Lehmann's and Ritz's bounds from two functions for a quadratic-plus-quartic potential on the line

(a) A particle on the line has H = −d²/dx² + V with V = x⁴ − x²/2 (ħ²/2m = 1). E₀ < E₁ < … are its levels among even states. Enclose E₀ and E₁ with 2 × 2 matrices.
(b) As in (a), with V = x⁴ − x².
(c) As in (a), with V = x⁴ − 2x².

Bounds, including those on roots, are rounded outwards (lower ones down, upper ones up). Percentage gaps come from the rounded numbers as printed.

(a) By symmetry all formulas are written for x > 0.

The harmonic potential V₀ = 4x² has levels eₙ = 2(4n + 1). Since
  V − V₀ + 41/8 = x⁴ − 9x²/2 + 41/8 = (x² − 9/4)² + 1/16 ≥ 0
min–max gives E₂ ≥ 18 − 41/8 = 103/8.

Put K = H − 103/8, and take χ₁ = φ = e^(−x²) and χ₂ = x²φ. Then Kχ₁ = (x⁴ − 9x²/2 − 87/8)φ and Kχ₂ = (x⁶ − 9x⁴/2 − 23x²/8 − 2)φ. Averaging over the normalized φ², ⟨xⁿ⁺²⟩/⟨xⁿ⟩ = (n + 1)/4, so ⟨x²⟩ = 1/4, ⟨x⁴⟩ = 3/16, ⟨x⁶⟩ = 15/64, ⟨x⁸⟩ = 105/256, ⟨x¹⁰⟩ = 945/1024 and ⟨x¹²⟩ = 10395/4096. Then
  A₁₁ = (χ₁, Kχ₁) = ⟨x⁴ − 9x²/2 − 87/8⟩ = 3/16 − 9/8 − 87/8 = −189/16
  A₁₂ = (χ₁, Kχ₂) = ⟨x⁶ − 9x⁴/2 − 23x²/8 − 2⟩ = 15/64 − 27/32 − 23/32 − 2 = −213/64
  A₂₂ = (χ₂, Kχ₂) = ⟨x⁸ − 9x⁶/2 − 23x⁴/8 − 2x²⟩ = 105/256 − 135/128 − 69/128 − 1/2 = −431/256
  B₁₁ = (Kχ₁, Kχ₁) = ⟨x⁸ − 9x⁶ − 3x⁴/2 + 783x²/8 + 7569/64⟩ = 105/256 − 135/64 − 9/32 + 783/32 + 7569/64 = 36033/256
  B₁₂ = (Kχ₁, Kχ₂) = ⟨x¹⁰ − 9x⁸ + 13x⁶/2 + 479x⁴/8 + 2577x²/64 + 87/4⟩ = 945/1024 − 945/256 + 195/128 + 1437/128 + 2577/256 + 87/4 = 42801/1024
  B₂₂ = (Kχ₂, Kχ₂) = ⟨x¹² − 9x¹⁰ + 29x⁸/2 + 175x⁶/8 + 1681x⁴/64 + 23x²/2 + 4⟩ = 10395/4096 − 8505/1024 + 3045/512 + 2625/512 + 5043/1024 + 23/8 + 4 = 70067/4096
and the overlaps are S = [[1, 1/4], [1/4, 3/16]]. A is negative definite, with determinant 18045/2048.

Write E = 103/8 − s. Ritz's det(A + sS) = 0 is 256s² − 4576s + 18045 = 0, with roots of at least 12.0019 and 5.873. Lehmann's det(B + sA) = 0 is 307968s² − 5621152s + 23093287 = 0, with roots of at most 12.0075 and 6.245. The latter is Ritz's method for 1/K on the vectors Kχ, and gives lower bounds on E₀ and E₁, since K has no third negative level.

So 0.8675 ≤ E₀ ≤ 0.8731 and 6.6300 ≤ E₁ ≤ 7.0020, gaps of 0.094% and 6.3% of the numerical spacing. The uncertified numerical values are 0.87002 and 6.82160.

(b) The harmonic potential V₀ = 4x² has levels eₙ = 2(4n + 1). Since
  V − V₀ + 25/4 = x⁴ − 5x² + 25/4 = (x² − 5/2)² ≥ 0
min–max gives E₂ ≥ 18 − 25/4 = 47/4.

Put K = H − 47/4, and take χ₁ = φ = e^(−x²) and χ₂ = x²φ. Then Kχ₁ = (x⁴ − 5x² − 39/4)φ and Kχ₂ = (x⁶ − 5x⁴ − 7x²/4 − 2)φ. Averaging over the normalized φ², ⟨xⁿ⁺²⟩/⟨xⁿ⟩ = (n + 1)/4, so ⟨x²⟩ = 1/4, ⟨x⁴⟩ = 3/16, ⟨x⁶⟩ = 15/64, ⟨x⁸⟩ = 105/256, ⟨x¹⁰⟩ = 945/1024 and ⟨x¹²⟩ = 10395/4096. Then
  A₁₁ = (χ₁, Kχ₁) = ⟨x⁴ − 5x² − 39/4⟩ = 3/16 − 5/4 − 39/4 = −173/16
  A₁₂ = (χ₁, Kχ₂) = ⟨x⁶ − 5x⁴ − 7x²/4 − 2⟩ = 15/64 − 15/16 − 7/16 − 2 = −201/64
  A₂₂ = (χ₂, Kχ₂) = ⟨x⁸ − 5x⁶ − 7x⁴/4 − 2x²⟩ = 105/256 − 75/64 − 21/64 − 1/2 = −407/256
  B₁₁ = (Kχ₁, Kχ₁) = ⟨x⁸ − 10x⁶ + 11x⁴/2 + 195x²/2 + 1521/16⟩ = 105/256 − 75/32 + 33/32 + 195/8 + 1521/16 = 30345/256
  B₁₂ = (Kχ₁, Kχ₂) = ⟨x¹⁰ − 10x⁸ + 27x⁶/2 + 111x⁴/2 + 433x²/16 + 39/2⟩ = 945/1024 − 525/128 + 405/128 + 333/32 + 433/64 + 39/2 = 37537/1024
  B₂₂ = (Kχ₂, Kχ₂) = ⟨x¹² − 10x¹⁰ + 43x⁸/2 + 27x⁶/2 + 369x⁴/16 + 7x² + 4⟩ = 10395/4096 − 4725/512 + 4515/512 + 405/128 + 1107/256 + 7/4 + 4 = 62939/4096
and the overlaps are S = [[1, 1/4], [1/4, 3/16]]. A is negative definite, with determinant 15005/2048.

Write E = 47/4 − s. Ritz's det(A + sS) = 0 is 256s² − 4192s + 15005 = 0, with roots of at least 11.0895 and 5.2854. Lehmann's det(B + sA) = 0 is 3841280s² − 65191904s + 250428793 = 0, with roots of at most 11.0959 and 5.8756.

So 0.6541 ≤ E₀ ≤ 0.6605 and 5.8744 ≤ E₁ ≤ 6.4646, gaps of 0.12% and 11% of the numerical spacing. The uncertified numerical values are 0.65765 and 6.16390.

(c) The harmonic potential V₀ = 4x² has levels eₙ = 2(4n + 1). Since
  V − V₀ + 9 = x⁴ − 6x² + 9 = (x² − 3)² ≥ 0
min–max gives E₂ ≥ 18 − 9 = 9.

Put K = H − 9, and take χ₁ = φ = e^(−3x²/4) and χ₂ = x²φ. Then Kχ₁ = (x⁴ − 17x²/4 − 15/2)φ and Kχ₂ = (x⁶ − 17x⁴/4 − 3x²/2 − 2)φ. Averaging over the normalized φ², ⟨xⁿ⁺²⟩/⟨xⁿ⟩ = (n + 1)/3, so ⟨x²⟩ = 1/3, ⟨x⁴⟩ = 1/3, ⟨x⁶⟩ = 5/9, ⟨x⁸⟩ = 35/27, ⟨x¹⁰⟩ = 35/9 and ⟨x¹²⟩ = 385/27. Then
  A₁₁ = (χ₁, Kχ₁) = ⟨x⁴ − 17x²/4 − 15/2⟩ = 1/3 − 17/12 − 15/2 = −103/12
  A₁₂ = (χ₁, Kχ₂) = ⟨x⁶ − 17x⁴/4 − 3x²/2 − 2⟩ = 5/9 − 17/12 − 1/2 − 2 = −121/36
  A₂₂ = (χ₂, Kχ₂) = ⟨x⁸ − 17x⁶/4 − 3x⁴/2 − 2x²⟩ = 35/27 − 85/36 − 1/2 − 2/3 = −241/108
  B₁₁ = (Kχ₁, Kχ₁) = ⟨x⁸ − 17x⁶/2 + 49x⁴/16 + 255x²/4 + 225/4⟩ = 35/27 − 85/18 + 49/48 + 85/4 + 225/4 = 32441/432
  B₁₂ = (Kχ₁, Kχ₂) = ⟨x¹⁰ − 17x⁸/2 + 145x⁶/16 + 145x⁴/4 + 79x²/4 + 15⟩ = 35/9 − 595/54 + 725/144 + 145/12 + 79/12 + 15 = 13639/432
  B₂₂ = (Kχ₂, Kχ₂) = ⟨x¹² − 17x¹⁰/2 + 241x⁸/16 + 35x⁶/4 + 77x⁴/4 + 6x² + 4⟩ = 385/27 − 595/18 + 8435/432 + 175/36 + 77/12 + 2 + 4 = 2593/144
and the overlaps are S = [[1, 1/3], [1/3, 1/3]]. A is negative definite, with determinant 1697/216.

Write E = 9 − s. Ritz's det(A + sS) = 0 is 48s² − 616s + 1697 = 0, with roots of at least 8.829 and 4.004. Lehmann's det(B + sA) = 0 is 733104s² − 10255000s + 33168109 = 0, with roots of at most 8.912 and 5.077.

So 0.088 ≤ E₀ ≤ 0.171 and 3.923 ≤ E₁ ≤ 4.996, gaps of 1.8% and 23% of the numerical spacing. The uncertified numerical values are 0.1378 and 4.7824.